Two equal rooms joined by one door

The hard box 0 < x < 12, 0 < y < 8 has a thin hard wall at x = 6, open for 1 < y < 3. Bound the lowest levels of the continuum −∇².

Bounds, including those on the lowest level's shift, are rounded outwards (lower ones down, upper ones up). Gaps and the shift come from the printed numbers.

Without the wall, the first levels are 13π²/576 = 0.2228 and 25π²/576 = 0.42837. With the door shut, the first is 25π²/576 = 0.42837. At energy E, the mode sin qy with q = mπ/8 has κ = √(q² − E), and with unit value at the wall and zero at both ends, its slope drops there by D = 2κ coth 6κ.

Weinstein's method lowers the levels by relaxing ψ = 0 on the wall to the single condition ∫gψ dy = 0. Take g = 1 on (0, 0.75), 6 on (0.75, 1), 12 on (3, 3.25) and 2 on (3.25, 8), so that G = ∫g sin qy dy = [1 + 5 cos(3q/4) − 6 cos(q) + 12 cos(3q) − 10 cos(13q/4) − 2 cos(8q)]/q. At E = 0.396:

m | κ | D | G | G²/D ≤
1 | 0.49172i | −5.079 | 10.010 | −19.72
2 | 0.46995 | 0.9466 | −1.599 | 2.71
3 | 0.9959 | 1.992 | 0.441 | 0.10
4 | 1.439 | 2.878 | −1.855 | 1.20
5 | 1.860 | 3.720 | 3.5248 | 3.34
6 | 2.2706 | 4.541 | 3.736 | 3.08
7 | 2.676 | 5.352 | 3.788 | 2.69
8 | 3.078 | 6.156 | −1.103 | 0.20
9 | 3.478 | 6.956 | −1.464 | 0.31
10 | 3.876 | 7.752 | −0.760 | 0.08

The later terms add at most 6.00, for a total of at most −0.01. A negative total means that the constraint removes the one level below E, so λ₁ ≥ 0.396. From above, let ψ solve −∇²ψ = Eψ in each room. Across the door it is piecewise linear, with 0 at the ends and 5 at 1.5, 6 at 2 and 6 at 2.5. Its transform is F = [−10 sin(q) + 8 sin(3q/2) + 2 sin(2q) + 12 sin(5q/2) − 12 sin(3q)]/q². At E = 0.411:

m | κ | D | F | F²D ≤
1 | 0.506742i | −9.986 | 5.985 | −357.7
2 | 0.4537 | 0.9153 | 7.978 | 58.3
3 | 0.9884 | 1.977 | 5.011 | 49.7
4 | 1.434 | 2.868 | −0.336 | 0.4
5 | 1.856 | 3.712 | −4.220 | 66.2
6 | 2.2673 | 4.535 | −4.541 | 93.6
7 | 2.673 | 5.346 | −2.159 | 25.0
8 | 3.0755 | 6.151 | 0.405 | 1.1
9 | 3.4757 | 6.951 | 1.308 | 11.9
10 | 3.8743 | 7.749 | 0.642 | 3.2

The later terms add at most 42.2, for a total of at most −6.1. This has the sign of ∫|∇ψ|² − Eψ², so λ₁ ≤ 0.411. With several functions of each kind the sums become matrices, whose negative eigenvalues count the levels. The first row below starts afresh, with a constant g on each piece of wall and a single hat function in each door, and later rows subdivide these, most finely near the wall's tips. Levels that the first row already fixes to within 0.05% are left out.

functions g, ψ | λ₁ | λ₃ | λ₅ | λ₁'s gap/shift | time
2, 1 | 0.377 to 0.415 | 0.734 to 0.858 | 1.06 to 1.18 | 186% | 0.1 s
7, 5 | 0.4055 to 0.4093 | 0.833 to 0.848 | 1.141 to 1.158 | 19% | 0.2 s
14, 9 | 0.40749 to 0.40831 | 0.8426 to 0.8451 | 1.149 to 1.154 | 4.0% | 0.2 s
29, 19 | 0.407906 to 0.407984 | 0.8439 to 0.8443 | 1.151 to 1.152 | 0.38% | 0.4 s

The shift of λ₁ from the shut room is 0.02038 to 0.02047, and the table divides by the first. This shift is also the splitting from the lowest odd state, since that ignores the door.